The transverse-field Ising model on a ring of 4 linked triangles, at Γ = 1.5

With Pauli matrices on 12 sites, H = C − Γ Σ Xᵢ and C = Σ J ZᵢZⱼ over 16 bonds:
J = 1 on 1–2, 1–3, 1–12, 2–3, 3–4, 4–5, 4–6, 5–6, 6–7, 7–8, 7–9, 8–9, 9–10, 10–11, 10–12, 11–12
Bound the lowest energy E₀.

Bounds are rounded outwards (lower ones down, upper ones up), and the values g(b) are rounded down before they are summed. Errors come from the printed bounds.

C is least, −8, in 82 configurations, such as {1,4,7,10} down, which frustrates 2–3, 5–6, 8–9, 11–12. So −8 − 12×1.5 = −26 ≤ E₀ ≤ −18, the energy with every X = 1. Give each site half of its bonds' energy, of size at most ½Σ|J|. Xᵢ anticommutes with that, so E₀ ≥ −4×√(1.5² + 1²) − 8×√(1.5² + 1.5²) ≥ −24.182. That ignores frustration. Sharing out only 0.65C, and bounding the rest by C's minimum, E₀ ≥ −0.35×8 − 4×√(1.5² + 0.65²) − 8×√(1.5² + 0.975²) ≥ −23.652.

No off-diagonal element is positive, so E₀ ≥ min Hψ/ψ over configurations, for any ψ > 0 (Barta). Take ψ = r^(C/2) with r = 0.764. If flipping site i raises C by 2bᵢ, then Hψ/ψ = Σ g(bᵢ) with g(b) = −b/2 − 1.5×0.764ᵇ, which is at least −2.169 at b = 3, −1.876 at 2, −1.646 at 1, −1.5 at 0, −1.464 at −1, −1.57 at −2, −1.864 at −3. The worst configuration at each value of C:
C | configurations | down spins of the worst | Hψ/ψ
−8 | 82 | {1,4,7,10} | 4g(3) + 4g(1) + 4g(0) ≥ −21.26
−6 | 320 | {2,4,7,10} | 3g(3) + g(2) + 3g(1) + 3g(0) + 2g(−1) ≥ −20.749
−4 | 596 | {3,5,6,7,8,10} | 4g(3) + 4g(0) + 4g(−1) ≥ −20.532
−2 | 768 | {1,4,7} | 3g(3) + 2g(1) + 3g(0) + 2g(−1) + g(−2) + g(−3) ≥ −20.661
0 | 766 | {2,4,7} | 2g(3) + g(2) + 2g(1) + 2g(0) + 2g(−1) + g(−2) + 2g(−3) ≥ −20.732
2 | 640 | {1,3,6} | g(3) + g(2) + 3g(1) + g(0) + 2g(−1) + 2g(−2) + 2g(−3) ≥ −20.279
4 | 472 | {1,4} | 2g(3) + g(1) + 2g(0) + 2g(−1) + 2g(−2) + 3g(−3) ≥ −20.644
6 | 256 | {2,4} | g(3) + g(2) + g(1) + g(0) + 2g(−1) + 2g(−2) + 4g(−3) ≥ −20.715
8 | 110 | {1,3} | g(2) + 2g(1) + 2g(−1) + 3g(−2) + 4g(−3) ≥ −20.262
10 | 64 | {1} | g(3) + g(0) + 2g(−1) + 3g(−2) + 5g(−3) ≥ −20.627
12 | 20 | {2} | g(2) + 2g(−1) + 3g(−2) + 6g(−3) ≥ −20.698
16 | 2 | {} | 4g(−2) + 8g(−3) ≥ −21.192
So Barta's bound is E₀ ≥ −21.26.

The eigenvector certifies −20.15602 ≤ E₀ ≤ −20.15601. It has mean X ≈ 0.90, and weight ≈ 0.15 on the 82 minima of C. Optimized Barta and Rayleigh bounds, with sizes counted after symmetry, and errors from that upper end relative to the 2.15601 that it gains below −18:
  log ψ ∝ C (1 parameter): −21.252 (51%) and −20.107 (2.3%)
  a weight per bond (3 parameters): −20.853 (32%) and −20.121 (1.6%)
  + ZᵢZⱼ at distance 2 (5 parameters): −20.394 (11%) and −20.1529 (0.14%)
  + all ZᵢZⱼ (12 parameters): −20.272 (5.4%) and −20.15534 (0.031%)
  + any function of each bᵢ (13 parameters): −20.228 (3.3%) and −20.15583 (<0.01%)
Minimizing ⟨H⟩ subject only to ⟨O†O⟩ ≥ 0 needs no enumeration. It gives −20.314 (7.3%; 38 moments) with O spanned by 1 and single Paulis, −20.314 (7.3%; 75 moments) with bond ZZ too and −20.1589 (0.13%; 442 moments, 0.7 s) with all bond strings.

The two simple lower bounds at other fields, each retuned, with wC shared out among the sites and the rest bounded by C's minimum:
Γ | w | anticommutation ≥ | r | Barta ≥ | E₀ ≤
0.25 | 0.1 | −10.61 | 0.46 | −9.56 | −9.16
1 | 0.4 | −18.44 | 0.695 | −16.13 | −14.96
3 | 1 | −39.49 | 0.86 | −37.96 | −37.18
10 | 1 | −121.10 | 0.9525 | −120.67 | −120.38